Bosons at fillings 1/2, 3/2 and 4 of the lowest Landau level, with V₀ = 1, V₂ = 0.2, V₄ = 0.2 and V₆ = 0.5

Spinless bosons on the infinite plane are confined to the lowest Landau level, with ν particles per flux quantum. A pair with relative angular momentum m costs Vₘ, with V₀ = 1, V₂ = 0.2, V₄ = 0.2 and V₆ = 0.5, and all others zero. We bound e, the least energy per particle, in this projected model.

Bounds are rounded outwards: lower ones down, and upper ones (the trial states' energies) up. Gaps and percentages come from the printed numbers.

The guiding centres Rⱼ have a structure factor s = ⟨|Σⱼ exp(ik·Rⱼ)|²⟩/N ≥ 0, averaged over angles and without the mean density's peak. Write x = k² and [f] = ∫s f exp(−x/2) dx. A particle has on average aₘ = 2ν − 2(−1)ᵐ + [Lₘ] ≥ 0 partners of relative angular momentum m, with Laguerre's Lₘ(x). The statistics make aₘ = 0 for odd m. With U = L₀ + 0.2L₂ + 0.2L₄ + 0.5L₆ = 19/10 − (21/5)x + (89/20)x² − (9/5)x³ + (77/240)x⁴ − (1/40)x⁵ + (1/1440)x⁶, e = ½ΣVₘaₘ = 1.9ν − 1.9 + [U]/2. Since s ≥ 0, any W ≤ U has [W] ≤ [U]. A certificate is a W whose moment the constraints bound from below. Interval arithmetic proves each inequality for all x > 0.

ν = 1/2.
W = 0.538L₀ − 0.29L₁ − 0.124L₃ + 0.122L₄ − 0.038L₅ + 0.48L₆ = 0.688 − 2.516x + 7.18x²/2 − 9.584x³/6 + 7.132x⁴/24 − 2.842x⁵/120 + 0.48x⁶/720 ≤ U

x | 0.5 | 1 | 2.1 | 4 | 6.7 | 10 | 14.9
U | 0.707 | 0.647 | 1.313 | 0.478 | 3.949 | 7.678 | 25.36
W | 0.146 | 0.439 | 1.313 | 0.388 | 3.942 | 7.195 | 25.23

So [W] = 3.184 − 1.376ν + 0.538a₀ + 0.122a₄ + 0.48a₆, and e ≥ −0.95 + 1.248 = 0.298.

ν = 3/2.
W = −0.24L₁ − 0.19L₃ − 0.11L₅ + 0.4L₆ = −0.14 − 1.04x + 4.33x²/2 − 6.71x³/6 + 5.45x⁴/24 − 2.29x⁵/120 + 0.4x⁶/720 ≤ U

x | 0.5 | 1 | 2 | 4 | 6.5 | 10 | 13.8
U | 0.707 | 0.647 | 1.278 | 0.478 | 3.297 | 7.678 | −19.23
W | −0.245 | 0.075 | 0.552 | −0.366 | 3.284 | 5.682 | −19.46

So [W] = 1.88 + 0.28ν + 0.4a₆, and e ≥ 0.95 + 1.15 = 2.1.

ν = 4.
W = −0.25L₁ − 0.17L₃ − 0.1L₅ + 0.38L₆ = −0.14 − 1.02x + 4.19x²/2 − 6.43x³/6 + 5.2x⁴/24 − 2.18x⁵/120 + 0.38x⁶/720 ≤ U

x | 0.5 | 1 | 2 | 4 | 6.2 | 10 | 13.4
U | 0.707 | 0.647 | 1.278 | 0.478 | 2.413 | 7.678 | −22.71
W | −0.247 | 0.062 | 0.546 | −0.261 | 2.361 | 5.271 | −23.69

So [W] = 1.8 + 0.28ν + 0.38a₆, and e ≥ 5.7 + 1.46 = 7.16.

From above, a condensate with one vortex in each cell of area 2π has e = νΣU(G²) exp(−G²/2), over all reciprocal vectors. The triangular lattice's first shells, of six each, have G² = 4π/√3 times 1, 3 and 4, where U = 5.922, 7176 and 87440. The table sums all shells, unrounded, and its rectangular lattice is the best of 93 shapes tried. Laughlin's 1/p state has aₘ = 0 for m < p, so its energy is at most the largest that the constraints then allow.

State | ν = 1/2 | ν = 3/2 | ν = 4
triangular vortex lattice | 1.96 | 5.88 | 15.67
square vortex lattice | 1.40 | 4.18 | 11.13
rectangular vortex lattice, sides 1 : √2.75 | 1.27 | 3.80 | 10.12
Laughlin fluid | 2.04 (1/2) | – | –
domains of Laughlin's 1/2 and a vortex lattice | – | 4.27 (lattice at ν = 7/4) | –

Optimized lower bounds follow, first from the pair constraints up to a given m, and last with one group of them left out.

Constraints | ν = 1/2 | ν = 3/2 | ν = 4 | Time
m ≤ 6 | 0.29 | 2.10 | 7.23 | 0.03 s
m ≤ 7 | 0.29 | 2.10 | 7.23 | 0.04 s
m ≤ 11 | 0.34 | 2.33 | 7.67 | 0.06 s
m ≤ 15 | 0.35 | 2.34 | 7.69 | 0.07 s
m ≤ 19 | 0.35 | 2.35 | 7.72 | 0.09 s
m ≤ 19 without the statistics' zeros | 0 | 0.86 | 5.21 | –
m ≤ 19 without aₘ ≥ 0 | −0.86 | 1.10 | 6.01 | –

With gaps relative to the best trial energy:
At ν = 1/2, 0.35 ≤ e ≤ 1.27 (72%).
At ν = 3/2, 2.35 ≤ e ≤ 3.80 (38%).
At ν = 4, 7.72 ≤ e ≤ 10.12 (24%).

The first amplitudes at the relaxations' optima are uncertified, and 0 means under 0.0005.

m | 0 | 2 | 4 | 6
ν = 1/2: aₘ with pair constraints | 0 | 3.52 | 0 | 0
in the best trial state | 1.32 | 1.89 | 3.33 | 0.34
ν = 3/2: aₘ with pair constraints | 1.98 | 9.42 | 4.28 | 0
in the best trial state | 3.95 | 5.67 | 10.00 | 1.01
ν = 4: aₘ with pair constraints | 8.02 | 22.16 | 15.00 | 0
in the best trial state | 10.53 | 15.11 | 26.66 | 2.69